Two protons and three neutrons in the 0d5/2 shell with a schematic force: bounds on the lowest I = 5/2, T = 1/2 level

Two protons and three neutrons occupy one j = 5/2 orbit, a finite basis of 12 states. In MeV,
H = −2 n₀ − 2 n₁ − n₂ − 3 n₃ − n₄ + 2 n₅,
where n_J counts the pairs of angular momentum J = 0, …, 5 (isospin 1 for even J, 0 for odd). Bound E, the lowest of the four levels with total spin I = 5/2 and isospin T = 1/2.

Bounds are rounded outwards (lower ones down, upper ones up). Gaps and percentages come from the printed numbers.

⟨H⟩ depends only on the mean n_J ≥ 0, so minimizing it under any conditions that every state obeys bounds E from below. There are 5·4/2 = 10 pairs, so E ≥ 10·(−3) = −30. Written as a sum over pairs, T² fixes Y = n₀ + n₂ + n₄ at T(T + 1)/2 + 3·5·3/8 = 6. Likewise I² fixes X = 2 n₁ + 6 n₂ + 12 n₃ + 20 n₄ + 30 n₅ at I(I + 1) + 5·3·j(j + 1) = 35/4 + 525/4 = 140. These sum rules give −19.40, at n₀ = 7/5, n₃ = 4 and n₄ = 23/5.

The square of the rank-k multipole operator (k = 2, …, 5) can't be negative. Recoupled into pairs, it is G_k = 5 + 2 Σ R_k(J) n_J ≥ 0, with R_k(J) = −6(−1)^J{5/2 5/2 J; 5/2 5/2 k} (a 6j symbol). The isovector one (k ≥ 1) is G′_k = 15 + 2 (Σ_(J even) − 3 Σ_(J odd)) R_k(J) n_J ≥ 0. The SO(5) quasi-spin Casimir gives n₀ = [(5 − v)(13 − v)/4 + t(t + 1) − 3/4]/6 at seniority v and reduced isospin t. State counting allows (v, t) = (1, 1/2), (3, 1/2) and (5, 1/2), with n₀ = 2, 5/6 and 0, so n₀ ≤ 2.

Of these 10 inequalities the minimum violates two. Each step imposes the violated one that raises the bound most. Bounds come from the unrounded minima.
1. G′₃ = 15 − (210 n₀ − 198 n₁ − 87 n₂ + 237 n₃ + 95 n₄ + 75 n₅)/105 is −0.990 there. Imposing G′₃ ≥ 0 gives E ≥ −19.13, at n₀ ≈ 1.123, n₂ ≈ 0.3962, n₃ = 4 and n₄ ≈ 4.481. In its place, G₂ (which was −0.11) would give −19.29.
2. G₂ = 5 + (70 n₀ + 46 n₁ + 7 n₂ − 29 n₃ − 35 n₄ + 25 n₅)/35 is −0.47 there. Imposing G₂ ≥ 0 gives E ≥ −19.09, at n₀ ≈ 1.29, n₁ ≈ 0.202, n₂ ≈ 0.0173, n₃ ≈ 3.80 and n₄ ≈ 4.70.
Now all 10 hold. The linear program's multipliers give a certificate, in which no term after the first is negative in this sector. Using Σ n_J = 10,
H = −2920/153 + (61/17) n₅ + (21/68) G′₃ + (49/612) G₂ + (21/17) (Y − 6) + (23/510) (X − 140) ≥ −2920/153.
Leaving out one group at a time, the linear program falls to −19.29 without the G′_k and to −19.13 without the even-rank G_k, and can spare seniority or the odd-rank G_k.

Trial states in this sector bound E from above. The one of seniority 1, with n_J ≈ 2.00, 0.57, 1.43, 1.33, 2.57, 2.10, gives E ≤ −8.95. One of greatest G₂, with n_J ≈ 1.61, 0.97, 2.24, 0.51, 2.15, 2.52, gives E ≤ −6.04. The best I = 5/2, T = 1/2 vector in 28 determinants (9 ms), with n_J ≈ 0.65, 0.62, 1.56, 2.65, 3.79, 0.73, gives E ≤ −14.39. The best vector's excess of 4.70 MeV over −19.09 comes from the certificate's terms (multiplier times value in the unrounded state), led by (61/17)·0.727 for n₅ (56%), (21/68)·6.23 for G′₃ (41%) and (49/612)·1.97 for G₂ (3%).

For O of the form a†a†a† (T1) or a†a†a (T2), the three-body terms of O†O + OO† ≥ 0 cancel, which leaves 25 matrix conditions on the n_J, of size ≤ 6. Step 2 violates twelve, above all T2 at rank 1/2 and isospin 1/2. That one implies −50 n₀ + 80 n₁ + 190 n₂ + 37 n₃ − 85 n₄ + 81 n₅ ≥ 0, where step 2 has −304, and this cut alone gives −17.46. With all 25, a minimum (uncertified) has n_J ≈ 0.52, 0.85, 1.09, 2.80, 4.39, 0.34.
conditions | E ≥ | gap | time
sum rules | −19.40 | 71% | <1 ms
linear program | −19.09 | 67% | <1 ms
+ T1 | −17.52 | 44% | 20 ms
+ T2 | −15.95 | 22% | 40 ms
Gaps to the upper bound are shares of the 7.04 MeV of binding below −7.35, the mean energy of all T = 1/2 states. So −15.95 ≤ E ≤ −14.39 MeV, with the lower bound from the T2 row, whose own certificate isn't printed.

For 5 nucleons and I = 5/2, each isospin has its own value of Y, and so its own two lower bounds and upper bound:
T | levels | linear program | + T1, T2 | E ≤
1/2 | 4 | −19.09 | −15.95 | −14.39
3/2 | 2 | −16.42 | −14.47 | −11.89
5/2 | 1 | −10.67 | −10.67 | −10.66
The best trial state has T = 1/2, but these figures don't exclude T = 3/2 as the lowest.